A particle in a convex pentagon

The vertices are A(1, 0), B(5, 3), C(3, 4), D(0, 3) and E(0, 1). Bound the lowest eigenvalue λ of the continuum −∇² with hard walls.

Bounds are rounded outwards (lower ones down, upper ones up), and mean energies are rounded up. Gaps and errors come from the printed bounds.

Each side has a linear function d that vanishes on it, and a point's distance from it is d/|∇d|.

side | function | length | value at (3/2, 2) | length/distance
AB | d₁ = 4y + 3 − 3x | 5 | 13/2 | 50/13
BC | d₂ = 11 − x − 2y | √5 | 11/2 | 10/11
CD | d₃ = x + 9 − 3y | √10 | 9/2 | 20/9
DE | d₄ = x | 2 | 3/2 | 4/3
EA | d₅ = x + y − 1 | √2 | 5/2 | 4/5

The area is S = 11, the perimeter P = 13.813, and the last column adds up to Q = 9.1108. As 3d₁ + 4d₃ + 5d₄ = 45, the inradius is R ≤ 45/(15 + 4√10 + 5) ≤ 1.379. With j = 2.4048255… the first zero of J₀, the classical inequalities for convex regions give:

name | inequality | bound
Hersch | λ ≥ (π/2R)² | 1.297
Makai | λ ≥ (πP/4S)² | 0.9726
Faber–Krahn | λ ≥ πj²/S | 1.651
Pólya–Szegő | λ ≤ j²Q/2S | 2.395
Pólya | λ ≤ (πP/2S)² | 3.891

Next, |∇ψ|² = (1/2)(∂xψ − ∂yψ)² + (1/2)(∂xψ + ∂yψ)². The longest chords in these directions are (15/7)×(1, −1) (between D and (15/7, 6/7)) and (10/3)×(1, 1) (between A and (13/3, 10/3)). On a chord t×v, the squared derivative along v costs at least π²/t², so λ ≥ π²(49/450 + 9/200) ≥ 1.518.

Barta's bound is the infimum of −∇²φ/φ for a positive φ. With φ = d₁^0.9 d₂^0.3 d₃^0.8 d₄^0.5 d₅^0.6 that ratio is

2.25/d₁² + 1.05/d₂² + 1.6/d₃² + 0.25/d₄² + 0.48/d₅² + 2.7/(d₁d₂) + 21.6/(d₁d₃) + 2.7/(d₁d₄) − 1.08/(d₁d₅) − 2.4/(d₂d₃) + 0.3/(d₂d₄) + 1.08/(d₂d₅) − 0.8/(d₃d₄) + 1.92/(d₃d₅) − 0.6/(d₄d₅).

Exact Bernstein coefficients on 17 triangles show it to be at least 1.27. At (1.4, 2.1), where d = (7.2, 5.4, 4.1, 1.4, 2.5), it is 1.276. This bound is below Faber–Krahn's.

Crouzeix–Raviart elements prove λ₂ ≥ 3.72, so Temple's bound is mean − variance/(3.72 − mean). The trial states are d₁d₂d₃d₄d₅ times a polynomial. The mean energy and variance below belong to the polynomial that is best for Temple, and Rayleigh's upper bound has its own.

degree | terms | mean | variance | Temple | Rayleigh | gap/Rayleigh | time
0 | 1 | 2.520 | 4.71 | no bound | 2.520 | – | 8 ms
1 | 3 | 2.09965 | 0.50823 | 1.785 | 2.089 | 15% | 9 ms
2 | 6 | 2.081 | 0.408 | 1.832 | 2.077 | 12% | 10 ms
4 | 15 | 2.080 | 0.3183 | 1.885 | 2.068 | 8.8% | 20 ms
6 | 28 | 2.0761 | 0.223 | 1.940 | 2.065 | 6.1% | 30 ms
8 | 45 | 2.072 | 0.174 | 1.966 | 2.06324 | 4.7% | 60 ms

Lehmann–Goerisch with 536 quintic finite-element functions gives 2.062618 ≤ λ ≤ 2.062621. Measured from the latter, Temple's error at degree 8 is about 160 times Rayleigh's. At E, with 135.0°, ψ grows as r^1.33, but these polynomials as r².